Closed-form bounds for a C₂₂H₁₆ hydrocarbon with four hexagons in the Hubbard model

The molecule is C₂₂H₁₆, with the SMILES C=Cc1cccc2c1cc(C=C)c1ccc3ccccc3c12. Its 22 carbons, numbered in that order, have one π orbital each, and the 25 bonds are 1–2–…–12, 13–14–…–22, 3–8, 7–22, 10–13, 13–22 and 16–21. The Hamiltonian is H = −t Σ hᵢⱼ + U Σ nᵢ↑nᵢ↓, where hᵢⱼ = Σσ (c†ᵢσ cⱼσ + h.c.) hops along a bond. Here t = 1 and U = 2.4, so energies are in units of t.

We bracket E₀, the lowest energy of this finite lattice model with 22 π electrons, from the bond graph and its spectrum. Working figures are rounded, while bounds come from interval arithmetic.

Bounds are rounded outwards (lower ones down, upper ones up), and working figures to the nearest. Gaps and percentages come from the printed bounds, and a percentage after “at least” is rounded down.

The graph is bipartite, with the 11 atoms 1, 3, 5, 7, 9, 11, 13, 15, 17, 19 and 21 on one sublattice and 11 on the other, so by Lieb's theorem the ground state has spin 0. Its adjacency matrix A has no zero eigenvalues, and the eigenvalues are ±x, where y = x² solves y¹¹ − 25y¹⁰ + 264y⁹ − … − 64 = 0. So x = 2.54854, 2.19920, 1.93563, 1.60069, 1.47360, 1.28391, 1.15535, 1, 0.82244, 0.57317 and 0.44709. Dropping the repulsion gives E₀ ≥ −2Σx ≥ −30.080.

At half filling the repulsion equals 1.2Σ(nᵢ − 1)². Give each atom all of its repulsion and half of each hop. Its d neighbours act as one orbital with hopping √d/2, so that star's lowest energy is 0.6 − √(0.36 + d). With two of degree 1, 12 of degree 2 and eight of degree 3, E₀ ≥ −2×0.5662 − 12×0.9363 − 8×1.2331 = −22.2328.

Langer and Mattis's bound splits H − 13.2 by spin, into two copies of Tσ + 0.6Σsᵢ(nᵢσ − ½), where Tσ is one spin's hopping and sᵢ = 2nᵢ,−σ − 1 = ±1 is conserved. With s the diagonal matrix of those signs, each is at least −½tr√(A² + 0.36 − 0.6(As + sA)). Changing sign on one sublattice reverses only the last term, so by concavity it can be dropped:
E₀ ≥ 13.2 − tr√(A² + 0.36) ≈ 13.2 − 2(2.6182 + 2.2796 + 2.0265 + 1.7094 + 1.5911 + 1.4172 + 1.3019 + 1.1662 + 1.0180 + 0.8298 + 0.7483) = −20.2124, and the certified bound is E₀ ≥ −20.213.

For upper bounds, let the two spins fill the negative levels of −A with opposite staggered potentials ±Δ. At Δ = 0.4, with ω = √(x² + Δ²), each eigenvalue ±x contributes −x²/ω to the hopping energy and Δ/ω to the total staggered moment.

x | eigenvalues | ω | x²/ω | Δ/ω
2.54854 | 2 | 2.5797 | 2.5178 | 0.1551
2.19920 | 2 | 2.2353 | 2.1637 | 0.1789
1.93563 | 2 | 1.9765 | 1.8956 | 0.2024
1.60069 | 2 | 1.6499 | 1.5529 | 0.2424
1.47360 | 2 | 1.5269 | 1.4222 | 0.2620
1.28391 | 2 | 1.3448 | 1.2258 | 0.2974
1.15535 | 2 | 1.2226 | 1.0918 | 0.3272
1.00000 | 2 | 1.0770 | 0.9285 | 0.3714
0.82244 | 2 | 0.9146 | 0.7396 | 0.4373
0.57317 | 2 | 0.6989 | 0.4701 | 0.5723
0.44709 | 2 | 0.5999 | 0.3332 | 0.6668

The hopping energy is −28.6824, and the moment per atom is m = 0.33756. Each atom's double occupancy is (1 − mᵢ²)/4, and uneven moments only lower the total, so this spin-density wave's repulsion is at most 13.2(1 − m²) ≈ 11.6959, and E₀ ≤ −16.986. A self-consistent unrestricted determinant reaches −17.050, with |n↑ − n↓| = 0.62 (12), 0.61 (1), 0.45 (2, 11), 0.43 (9), 0.39 (4, 6), 0.36 (15), 0.35 (5, 14), 0.33 (3, 10, 17), 0.32 (20), 0.30 (19), 0.29 (18, 22), 0.28 (8), 0.27 (7), 0.26 (13), 0.23 (21) and 0.22 (16) on the atoms in brackets.

The free determinant Φ can also be mixed with Σ(nᵢ↑ − ½)(nᵢ↓ − ½)Φ. Φ's bond orders pᵢⱼ = (sign A)ᵢⱼ run from 0.425 on 10–11 to 0.899 on 11–12. Before rounding, they have Σp⁴ = 4.304 over all pairs and Σp³ = 6.170 over bonds. By Wick's theorem the new state has norm² v = (22 + 2×4.304)/16 = 1.913, and lies (30.079 + 2×6.170)/(4v) = 5.544 above Φ. This two-state mixture has about −16.879 + 2.772 − √(2.772² + 5.76v), and gives E₀ ≤ −18.431.

With the two-state mixture, −20.213 ≤ E₀ ≤ −18.431, a gap of 9.7% of that state's binding energy from separate atoms. A matrix-product state of bond dimension 200 reaches −19.058, so at least 35% of that gap is on the upper side. Redoing the closed-form constructions at other U, with Δ retuned (to 0, the free determinant, for U ≤ 2), gives:

U | E₀ ≥ | ≤ spin-density wave | ≤ two-state mixture | gap to the best of these
0.5 | −27.493 | −27.329 | −27.414 | 0.29%
1 | −25.218 | −24.579 | −24.905 | 1.3%
2 | −21.467 | −19.079 | −20.223 | 6.2%
4 | −16.226 | −11.458 | −11.495 | 41%
8 | −10.513 | −6.100 | 5.286 | 72%
16 | −5.920 | −3.105 | 38.390 | 91%